Seven quantum particles joined as a network of 11 bonds: bounds from springs

Seven distinguishable particles of mass 1, except that numbers 4 and 5 have mass 4, move in the three-dimensional continuum at zero total momentum. They are bonded along 16, 17, 25, 27, 34, 36, 45, 46, 47, 56, 57, and H = Σpᵢ²/2mᵢ + Σ_bonds v(r), with ħ = 1. Bound the ground-state energy E for v = ln r and v = r.

Bounds are rounded outwards (lower ones down, upper ones up), and the constants in their formulas in the safe direction. Percentages come from the printed numbers.

If the kinetic energy is at least Σap², with each p conjugate to its bond, then E is at least the sum of the lowest levels e(a) of ap² + v. The naive split divides each particle's 1/2m equally among its bonds. Any springs kr²/2 on the bonds give a split that wastes nothing: if their ground state has ⟨r²⟩ = (3/2)D on a bond, then a = kD²/2 and p = Σₗ⟨rₗ·r⟩pₗ/⟨r²⟩ (optimized Hall–Post). In the tables D, a and e are rounded down in turn, and sums count each bond of a row. For k = 1 the normal modes' z = ω² solve (4z³ − 29z² + 57z − 31)(4z³ − 35z² + 87z − 65) = 0, and are 0.9193, 1.474, 1.905, 2.152, 4.426, 5.124, so Σω = ΣD ≈ 9.39.
bonds | naive a | D | a
16, 17 | 1/4 + 1/8 = 3/8 | 1.09206 | 0.59629
25, 34 | 1/4 + 1/32 = 9/32 | 0.86503 | 0.37413
27, 36 | 1/4 + 1/8 = 3/8 | 1.06647 | 0.56867
45 | 1/32 + 1/32 = 1/16 | 0.46912 | 0.11003
46, 57 | 1/32 + 1/8 = 5/32 | 0.70177 | 0.24624
47, 56 | 1/32 + 1/8 = 5/32 | 0.73374 | 0.26918

For v = ln r, scaling gives e(a) ≥ 1.04433 + (ln a)/2. The best springs obey k ∝ 1/D, solved by iteration (0.06 s) and rounded.
bond | naive e | e at k = 1 | tuned k | D | a | e
16 (×2) | 0.5539 | 0.7858 | 0.28 | 1.9487 | 0.5316 | 0.7283
25 (×2) | 0.4100 | 0.5527 | 0.39 | 1.3999 | 0.3821 | 0.5632
27 (×2) | 0.5539 | 0.7621 | 0.31 | 1.7749 | 0.4882 | 0.6858
45 | −0.3420 | −0.0592 | 1 | 0.5507 | 0.1516 | 0.1010
46 (×2) | 0.1161 | 0.3436 | 0.55 | 1.0060 | 0.2783 | 0.4048
47 (×2) | 0.1161 | 0.3881 | 0.53 | 1.0347 | 0.2837 | 0.4144
Summing over bonds gives E ≥ 3.1580 (naive), 5.6054 (k = 1) and 5.6940 (tuned k). Parabolas α + 1.48 kr²/2 that touch v lie above it, so envelope theory gives Σα + (3/2)Σω ≤ −3.0377 + 9.0570 × √1.48, and E ≤ 7.9807. A Gaussian with variances sD has ⟨H⟩ ≤ 2.2643/s + 5.5 ln s + 5.3324, so E ≤ 5.9513 at s = 0.412. Write it as exp(−ρ²/4s). Any function of this hyperradius ρ sees at most −0.50318∇² + 11 ln ρ − 10.253 in 18 dimensions, the operator that reproduces those terms, so E ≤ 5.9011.
Thus 5.6940 ≤ E ≤ 5.9011. Relative to ⟨T⟩ = 5.5, the three splits fall short by 50%, 5.4% and 3.8%, and the envelope misses by 38%. Tuning the springs closes 30% of the gap left at k = 1.

For v = r, scaling gives e(a) ≥ 2.3381 a^(1/3). The best springs obey k ∝ 1/√D, solved by iteration (0.06 s) and rounded.
bond | naive e | e at k = 1 | tuned k | D | a | e
16 (×2) | 1.686 | 1.96795 | 0.61 | 1.36964 | 0.57215 | 1.94103
25 (×2) | 1.531 | 1.68475 | 0.69 | 1.04781 | 0.37877 | 1.69169
27 (×2) | 1.686 | 1.93709 | 0.62 | 1.31228 | 0.53384 | 1.89670
45 | 0.927 | 1.12038 | 1 | 0.50420 | 0.12710 | 1.17556
46 (×2) | 1.259 | 1.46548 | 0.79 | 0.81300 | 0.26108 | 1.49435
47 (×2) | 1.259 | 1.50965 | 0.77 | 0.84486 | 0.27480 | 1.52008
Summing over bonds gives E ≥ 15.769 (naive), 18.25022 (k = 1) and 18.26326 (tuned k). Parabolas α + 1.2 kr²/2 that touch v lie above it, so envelope theory gives Σα + (3/2)Σω ≤ 6.472 + 11.752 × √1.2, and E ≤ 19.346. A Gaussian with variances sD has ⟨H⟩ ≤ 2.9378/s + 17.603 √s, so E ≤ 18.317 at s = 0.481. Functions of its hyperradius see at most −0.65285∇² + 4.2071 ρ in 18 dimensions, so E ≤ 18.305.
Thus 18.26326 ≤ E ≤ 18.305. Relative to the best upper bound, the three splits fall short by 14%, 0.30% and 0.23%, and the envelope misses by 5.7%. Tuning the springs closes 24% of the gap left at k = 1.